A few dressed operators in place of all of T1 and T2: 7 electrons in 6 orbitals of nitrogen difluoride with its F1–N–F3 angle at 145°

Nitrogen difluoride (F₂N, SMILES F[N]F, with its heavy atoms numbered from the left), with its F1–N–F3 angle set to 145°. Bond lengths in Å: F1–N, N–F3 1.33. We keep 7 electrons in 6 localized ROHF/6-31G* orbitals of the doublet, and freeze the other 18. Filled in the mean field: 1 = σ(F1–N), 2 = σ(N–F3), 3 = sp(N). Half filled: 4 = p(N). Empty: 5 = σ*(F1–N), 6 = σ*(N–F3).

H = Σ h_pq E_pq + ½ Σ (pq|rs)(E_pq E_rs − δ_qr E_ps), where E_pq = a_p†a_q + b_p†b_q, and a and b annihilate up and down electrons. Our bounds are for this finite model, defined by these rounded integrals, with h_pq = h_qp, (pq|rs) = (qp|rs) = (rs|pq) and all others zero. Repulsion integrals under 15 were replaced by their mean field. All energies are in millihartree.
h11 = −4235, h22 = −4235, h33 = −4085, h44 = −3818, h55 = −3444, h66 = −3444, h12 = −32, h13 = −290, h15 = 450, h16 = 9, h23 = −290, h25 = −9, h26 = −450, h35 = 7, h36 = −7, h56 = 26
(11|11) = 869, (11|22) = 382, (11|33) = 486, (11|44) = 530, (11|55) = 743, (11|66) = 455, (22|22) = 869, (22|33) = 486, (22|44) = 530, (22|55) = 455, (22|66) = 743, (33|33) = 806, (33|44) = 653, (33|55) = 562, (33|66) = 562, (44|44) = 689, (44|55) = 586, (44|66) = 586, (55|55) = 724, (55|66) = 527, (66|66) = 724
(13|13) = 20, (14|14) = 20, (15|15) = 216, (16|16) = 18, (23|23) = 20, (24|24) = 20, (25|25) = 18, (26|26) = 216, (34|34) = 106, (35|35) = 53, (36|36) = 53, (45|45) = 35, (46|46) = 35, (56|56) = 33
(11|13) = 34, (11|15) = 92, (11|16) = −22, (11|25) = −31, (11|26) = 106, (11|35) = −74, (11|36) = −35, (22|15) = −106, (22|16) = 31, (22|23) = 34, (22|25) = 22, (22|26) = −92, (22|35) = 35, (22|36) = 74, (33|15) = −125, (33|16) = −23, (33|25) = 23, (33|26) = 125, (33|35) = 37, (33|36) = −37, (33|56) = 62, (44|13) = 21, (44|15) = −119, (44|23) = 21, (44|26) = 119, (44|56) = 22, (55|13) = 23, (55|25) = −19, (55|26) = 118, (55|35) = −42, (55|36) = −17, (66|15) = −118, (66|16) = 19, (66|23) = 23, (66|35) = 17, (66|36) = 42
(12|15) = −18, (12|26) = 18, (13|15) = −20, (13|35) = −27, (13|36) = −15, (14|34) = 22, (14|45) = −23, (15|16) = −15, (15|26) = −42, (15|35) = −15, (16|56) = −18, (23|26) = 20, (23|35) = 15, (23|36) = 27, (24|34) = 22, (24|46) = 23, (25|26) = −15, (25|56) = 18, (26|36) = −15, (34|45) = −26, (34|46) = 26, (35|36) = 29

Can we bound the energy E of the lowest doublet to within 3 with a few well-chosen sums of cubic operators? The variational 2-RDM (two-electron reduced density matrix) lower bound, or bootstrap, is a semidefinite program. Its unknowns are the one- and two-body moments (expectation values), and it minimizes ⟨H⟩ under conditions that the true state meets. The moments that it finds, the minimizer, need not be those of any state. They can be taken real, and averaged over spin rotations and the changes of orbitals' signs that leave H unchanged. For an open shell, averaging over rotations makes the program smaller but the bound weaker. We start with the sum rules ⟨N⟩ = 7, ⟨E_pq N⟩ = 7⟨E_pq⟩ and ⟨S²⟩ = ¾, and with ⟨O†O⟩ ≥ 0 for every O that removes two electrons (the P condition), adds two (Q) or moves one (G). The three-index conditions T1 and T2 are large, so we impose them only on a few chosen operators, such as eigenvectors of their matrices at the current minimizer. Each can give a separate inequality, or a row of a small matrix, which covers their combinations too. At each step we try further conditions, shortlist them by their results, and from that list keep the cheapest that meets the target, or else the cheapest that gains at least two thirds as much as the best.

For orbital 1, say, α1 = a1†a1, β1 = b1†b1, α1′ = 1 − α1, n1 = E11, m1 = 2 − n1, q1 = n1 − 1, S1 is its spin, and z1, s1 and d1 project on zero, single and double occupation. A configuration lists the number of electrons in each orbital. The upper bound comes from a truncated configuration-interaction (CI) trial state, here CISD (up to two electrons moved from 222100), at −17829.88. Its main configurations, with their weights rounded down, are 222100 96.3%, 022120 1.1%, 202102 1.1%, 221110 0.18%, 221101 0.18%, 121120 0.16%. We build several such states with the help of full CI, which is affordable here, and pick one with a small error. Full CI also guides the search, by showing how much is left to gain. Numbers are computed in floating point unless they are called proved. Proved bounds are rounded outwards. Unproved energies and gains can be off by 1 in their last digit, as we round them so that they add up. Working uses the printed numbers, an expectation value given without working uses the unrounded moments, and a 0 may be a small number rounded.

Step 1. P, Q and G give −17840.68, which leaves a gap of 10.80. We show a few of the moments, rounded, in units of 10⁻⁴. We mostly pick ones that differ a lot from the trial state's, or that a test below depends on.
moment | meaning | trial state | minimizer
d5 | σ*(F1–N) doubly occupied | 149 | 194
d6 | σ*(N–F3) doubly occupied | 149 | 194
m3 | holes in sp(N) | 128 | 215
s4 | p(N) singly occupied | 10000 | 9907
n5n6 | electrons in σ*(F1–N) times electrons in σ*(N–F3) | 21 | 156
E51² | a pair from σ(F1–N) to σ*(F1–N) | −2142 | −2321
E62² | a pair from σ(N–F3) to σ*(N–F3) | −2142 | −2321
Against the trial state, the minimizer changes the terms of H that move no electrons by +16.8. Among the others, it saves most on moving a pair from σ(F1–N) to σ*(F1–N) (−3.9), then a pair from σ(N–F3) to σ*(N–F3) (−3.9), then two electrons from σ(F1–N) and σ(N–F3) to σ*(F1–N) and σ*(N–F3) (−3.2).

Erdahl's T1 condition is ⟨O†O + OO†⟩ ≥ 0 for any sum O of products of three annihilators. The three-body terms cancel. T2 is like T1, but for products of a creator followed by two annihilators.
We count one eigenvector for each spin multiplet, and mark the quartets with a star. T1's lowest eigenvalues are −88, −85, −43, −42, −37, −34, −30, −28. T2's lowest eigenvalues are −117, −106, −91, −89, −76, −73, −72, −71. The lowest eigenvector of T2 begins 0.53 a5†b5a4 − 0.53 a6†b6a4 − 0.32 a5†a5b4 + 0.32 a6†a6b4 + 0.21 b5†b5b4 − 0.21 b6†b6b4. These terms carry 85% of its weight, and on their own give ⟨O†O + OO†⟩ = −9.

To find the numbered tests, we scan thousands of simple three-index inequalities at the minimizer, and pick a few that it breaks, favouring short ones with a large estimated gain.

(1) This tests the amplitude for moving an electron from σ*(F1–N) to σ*(N–F3) with the T2 operators u = b5†a5a6 and v = b6†a5a6, writing (u,v) for ⟨u†v + vu†⟩.
(u,u) = ⟨α5β5′α6 + α5′β5α6′⟩ = ⟨½ n5 − d5 + ⅔ S5·S6⟩ = ½(427) − 194 + ⅔(1) ≈ 20.2
(v,v) = ⟨α5α6β6′ + α5′α6′β6⟩ = ⟨½ n6 − d6 + ⅔ S5·S6⟩ = ½(427) − 194 + ⅔(1) ≈ 20.2
(u,v) = ⟨b6†b5 − b6†b5α5 − b6†b5α6⟩ = ⟨½ E65 − ½ E65n6 − ½ n5E65⟩ = ½(−116) − ½(−14) − ½(−14) = −44
For O = u + v, (O,O) = 20.2 + 20.2 + 2(−44) ≈ −48, which is impossible. The trial state gives 16.

T2′ extends T2 by letting each of its two squares add its own single annihilators, on any of the same orbitals, to O. Three sets in braces give the orbitals for each of O's three factors. Eigenvectors halfway to the trial state are taken at the mean of its moments and the minimizer's.
A condition's cost is its number of Lagrange multipliers: one for an equation or inequality, and r(r + 1)/2 for each spin block with r rows, which makes 2034 for P, Q and G. Its gain is the rise in the bound when we add it and solve again.
To search for good orbitals for a type of condition, we estimate the gains of many choices, solve with up to three of the most promising, and list the best. Other candidates may just take the orbitals of a numbered test. In all we solve with 13 conditions, and list 11.
condition | cost | gain
lowest T2 eigenvector | 1 | 0.80
(1) with any coefficients | 3 | 0.39
6 lowest T1 eigenvectors as separate inequalities | 6 | 2.28
6 lowest T2 eigenvectors as separate inequalities | 6 | 1.97
6 lowest T1 eigenvectors as one matrix | 21 | 2.44
6 lowest T1 eigenvectors halfway to the trial state as one matrix | 21 | 2.78
6 lowest T2 eigenvectors as one matrix | 21 | 2.08
6 lowest T2 eigenvectors halfway to the trial state as one matrix | 21 | 3.07
12 lowest T1 eigenvectors as one matrix | 67 | 2.97
T1 on {4}{1,3}{1,3,5,6} | 93 | 0.59
T2′ on the commutators [H, a_p] | 171 | 0.00
We keep the 6 lowest T1 eigenvectors as separate inequalities, and the gap falls to 8.52.

Step 2.
moment | meaning | trial state | minimizer
s4 | p(N) singly occupied | 10000 | 9960
m3n5 | holes in sp(N) times electrons in σ*(F1–N) | 110 | 206
n5n6 | electrons in σ*(F1–N) times electrons in σ*(N–F3) | 21 | 140
E51² | a pair from σ(F1–N) to σ*(F1–N) | −2142 | −2282
E62² | a pair from σ(N–F3) to σ*(N–F3) | −2142 | −2282

T1's lowest eigenvalues are −48, −39, −35, −24, −23, −22, −22, −20. T2's lowest eigenvalues are −86, −49, −48, −47, −46, −45, −43, −42*. The lowest eigenvector of T2 begins 0.49 a5†b5a4 + 0.49 a6†b6a4 + 0.26 a6†b5a4 + 0.26 a5†b6a4 − 0.24 a5†a5b4 − 0.24 a6†a6b4. These terms carry 73% of its weight, and on their own give ⟨O†O + OO†⟩ = 10, so the small terms are what makes it negative.

We solve with 10 conditions, and list 9.
condition | cost | gain
lowest T2 eigenvector | 1 | 0.33
6 lowest T1 eigenvectors as separate inequalities | 6 | 0.69
6 lowest T2 eigenvectors as separate inequalities | 6 | 1.15
6 lowest T1 eigenvectors as one matrix | 21 | 0.73
6 lowest T2 eigenvectors as one matrix | 21 | 1.24
T1 on {3}{1,2}{5,6} | 46 | 0.06
12 lowest T2 eigenvectors as one matrix | 58 | 1.99
12 lowest T1 eigenvectors as one matrix | 67 | 1.69
6 lowest T1 eigenvectors in one matrix with those kept | 78 | 1.32
We keep the 12 lowest T2 eigenvectors as one matrix, and the gap falls to 6.53.

Step 3.
moment | meaning | trial state | minimizer
q4 | excess electrons in p(N) | 0 | 47
s4 | p(N) singly occupied | 10000 | 9935
m3q4 | holes in sp(N) times excess electrons in p(N) | 0 | 85
E51² | a pair from σ(F1–N) to σ*(F1–N) | −2142 | −2264
E62² | a pair from σ(N–F3) to σ*(N–F3) | −2142 | −2264

T1's lowest eigenvalues are −30, −24, −21, −20, −18, −17, −16, −15. T2's lowest eigenvalues are −43, −39, −37, −31, −30, −29, −29, −25. The lowest eigenvector of T2 begins 0.29 a5†b4a4 − 0.29 a6†b4a4 − 0.20 a4†b5a4 + 0.20 a4†b6a4 − 0.19 b4†b5b4 + 0.19 b4†b6b4. These terms carry 32% of its weight, and on their own give ⟨O†O + OO†⟩ = 769.

We solve with 11 conditions, and list 9.
condition | cost | gain
6 lowest T1 eigenvectors as separate inequalities | 6 | 0.53
6 lowest T2 eigenvectors as separate inequalities | 6 | 0.49
12 lowest T1 eigenvectors as separate inequalities | 12 | 0.53
6 lowest T1 eigenvectors as one matrix | 21 | 0.61
6 lowest T2 eigenvectors as one matrix | 21 | 0.51
6 lowest T2 eigenvectors halfway to the trial state as one matrix | 21 | 0.67
6 lowest T1 eigenvectors in one matrix with those kept | 78 | 0.85
T1 on {2}{3,5,6}{2,3,5,6} | 84 | 0.12
6 lowest T2 eigenvectors in one matrix with those kept | 139 | 0.67
We keep the 6 lowest T2 eigenvectors halfway to the trial state as one matrix, and the gap falls to 5.86.

Step 4.
moment | meaning | trial state | minimizer
S1·S2 | spin correlation of σ(F1–N) and σ(N–F3) | −1 | −18
S1·S4 | spin correlation of σ(F1–N) and p(N) | −4 | −33
S2·S4 | spin correlation of σ(N–F3) and p(N) | −4 | −32
E51² | a pair from σ(F1–N) to σ*(F1–N) | −2142 | −2259
E62² | a pair from σ(N–F3) to σ*(N–F3) | −2142 | −2259
Against the trial state, the minimizer changes the terms of H that move no electrons by +10.6. Among the others, it saves most on moving a pair from σ(N–F3) to σ*(N–F3) (−2.5), then a pair from σ(F1–N) to σ*(F1–N) (−2.5), then an electron from σ(N–F3) to σ*(N–F3) (−2.3).

T1's lowest eigenvalues are −22, −18, −15, −15, −12, −9.3, −7.4*, −7.3. T2's lowest eigenvalues are −36, −27, −26, −26, −25, −24, −24, −20. The lowest eigenvector of T2 begins 0.52 a5†b5a4 + 0.52 a6†b6a4 − 0.27 a5†a5b4 − 0.27 a6†a6b4 + 0.25 b5†b5b4. These terms carry 75% of its weight, and on their own give ⟨O†O + OO†⟩ = 24.

(2) This tests the spins and occupations of σ(F1–N), σ(N–F3) and p(N) with the T2 operators u = b1†a1a4, v = b2†a2a4 and w = b3†a3a4.
(u,u) = ⟨α1β1′α4 + α1′β1α4′⟩ = ⟨½ m1 − z1 + ⅔ S1·S4⟩ = ½(322) − 138 + ⅔(−33) = 1
(v,v) = ⟨α2β2′α4 + α2′β2α4′⟩ = ⟨½ m2 − z2 + ⅔ S2·S4⟩ = ½(322) − 138 + ⅔(−32) ≈ 1.7
(w,w) = ⟨α3β3′α4 + α3′β3α4′⟩ = ⟨½ m3 − z3 + ⅔ S3·S4⟩ = ½(179) − 51 + ⅔(2) ≈ 40
(u,v) = ⟨−a1†b2†b1a2⟩ = ⟨⅔ S1·S2⟩ = ⅔(−18) = −12
(u,w) = ⟨−a1†b3†b1a3⟩ = ⟨⅔ S1·S3⟩ = ⅔(−11) ≈ −7.3
(v,w) = ⟨−a2†b3†b2a3⟩ = ⟨⅔ S2·S3⟩ = ⅔(−11) ≈ −7.3
For O = 3u + 3v + w, (O,O) = 9(1) + 9(1.7) + 40 + 18(−12) + 6(−7.3) + 6(−7.3) ≈ −239, which is impossible. The trial state gives 156. Mixing in 239/395 ≈ 61% of the trial state would repair it, so alone it can close at most that much of the gap.

Braces limit O to some orbitals.
condition | cost | gain
lowest T1 eigenvector | 1 | 0.11
lowest T2 eigenvector | 1 | 0.14
(2) alone | 1 | 0.03
6 lowest T1 eigenvectors as separate inequalities | 6 | 0.33
6 lowest T2 eigenvectors as separate inequalities | 6 | 0.43
6 lowest T1 eigenvectors as one matrix | 21 | 0.45
6 lowest T2 eigenvectors as one matrix | 21 | 0.44
T1 on {1,3,5} | 37 | 0.04
6 lowest T1 eigenvectors in one matrix with those kept | 78 | 0.56
6 lowest T2 eigenvectors in one matrix with those kept | 256 | 0.78
We keep the 6 lowest T1 eigenvectors in one matrix with those kept, and the gap falls to 5.30.

Step 5.
moment | meaning | trial state | minimizer
m1n6 | holes in σ(F1–N) times electrons in σ*(N–F3) | 22 | 83
m2n5 | holes in σ(N–F3) times electrons in σ*(F1–N) | 22 | 82
n5n6 | electrons in σ*(F1–N) times electrons in σ*(N–F3) | 21 | 128
E51² | a pair from σ(F1–N) to σ*(F1–N) | −2142 | −2264
E62² | a pair from σ(N–F3) to σ*(N–F3) | −2142 | −2264

T1's lowest eigenvalues are −16, −13, −12, −11, −10, −9.9, −8.1, −7.8. T2's lowest eigenvalues are −30, −28, −25, −24, −20, −20, −17, −17. The lowest eigenvector of T2 begins 0.49 a2†a4b2 + 0.49 a1†a4b1 − 0.25 a1†a4b2 − 0.25 a2†a4b1 − 0.24 a2†b4a2. These terms carry 66% of its weight, and on their own give ⟨O†O + OO†⟩ = 582.

condition | cost | gain
lowest T1 eigenvector | 1 | 0.03
6 lowest T1 eigenvectors as separate inequalities | 6 | 0.07
6 lowest T2 eigenvectors as separate inequalities | 6 | 0.21
6 lowest T1 eigenvectors as one matrix | 21 | 0.07
6 lowest T2 eigenvectors as one matrix | 21 | 0.24
12 lowest T2 eigenvectors as one matrix | 67 | 0.49
6 lowest T1 eigenvectors in one matrix with those kept | 171 | 0.19
6 lowest T2 eigenvectors in one matrix with those kept | 256 | 0.66
We keep the 12 lowest T2 eigenvectors as one matrix, and the gap falls to 4.81.

Step 6.
moment | meaning | trial state | minimizer
m3 | holes in sp(N) | 128 | 178
q4 | excess electrons in p(N) | 0 | 24
s4 | p(N) singly occupied | 10000 | 9950
E51² | a pair from σ(F1–N) to σ*(F1–N) | −2142 | −2267
E62² | a pair from σ(N–F3) to σ*(N–F3) | −2142 | −2267

T1's lowest eigenvalues are −12, −12, −7.3, −6.8, −6.3, −5.0, −4.3, −1.9. T2's lowest eigenvalues are −15, −14, −13, −13, −13, −12, −12, −11. The lowest eigenvector of T2 begins 0.43 a3†a4b3 − 0.39 a6†b6a4 − 0.37 a5†b5a4 + 0.23 a2†a4b2 + 0.23 a1†a4b1. These terms carry 58% of its weight, and on their own give ⟨O†O + OO†⟩ = 18.

We solve with 11 conditions, and list 9.
condition | cost | gain
6 lowest T1 eigenvectors as separate inequalities | 6 | 0.41
6 lowest T2 eigenvectors as separate inequalities | 6 | 0.46
6 lowest T1 eigenvectors as one matrix | 21 | 0.45
6 lowest T1 eigenvectors halfway to the trial state as one matrix | 21 | 0.40
6 lowest T2 eigenvectors as one matrix | 21 | 0.53
6 lowest T2 eigenvectors halfway to the trial state as one matrix | 21 | 0.55
T1 on {5,6}{5,6}{1,2,3} | 84 | 0.02
6 lowest T1 eigenvectors in one matrix with those kept | 171 | 0.52
6 lowest T2 eigenvectors in one matrix with those kept | 567 | 1.08
We keep the 6 lowest T2 eigenvectors in one matrix with those kept, and the gap falls to 3.73.

We stop here, at our limit of six steps.

These six additions cost 797, and fall short of the target. Leaving out each addition in turn would lose 0.00, 0.00, 0.00, 0.17, 0.00 and 1.08. For comparison, P, Q and G would leave 5.58 with all of T1 at a cost of 2695, or 1.27 with all of T2′ at a cost of 30201.

For the member of the multiplet with Sz = S, which S₊ annihilates, instead of the average over rotations, P, Q and G alone would cost 5772 and leave an energy gap of 5.45.

For the conditions that we kept, the Lagrange multipliers write H as a constant plus terms with nonnegative expectation values (a sum-of-squares certificate, too long to print). Rounding them and the trial state, checking in exact arithmetic and rounding the result outwards proves −17833.62 ≤ E ≤ −17829.88.
Evaluating the certificate in the trial state shows where the remaining gap is, rounded so as to add up: 0.18 in P, 0.93 in Q, 0.97 in G, 0.01 in step 2's addition, 0.21 in step 4's addition and 1.43 in step 6's addition. The other conditions have under 0.01 each. Full CI gives −17830.99, so 1.11 of the gap is the trial state's own error.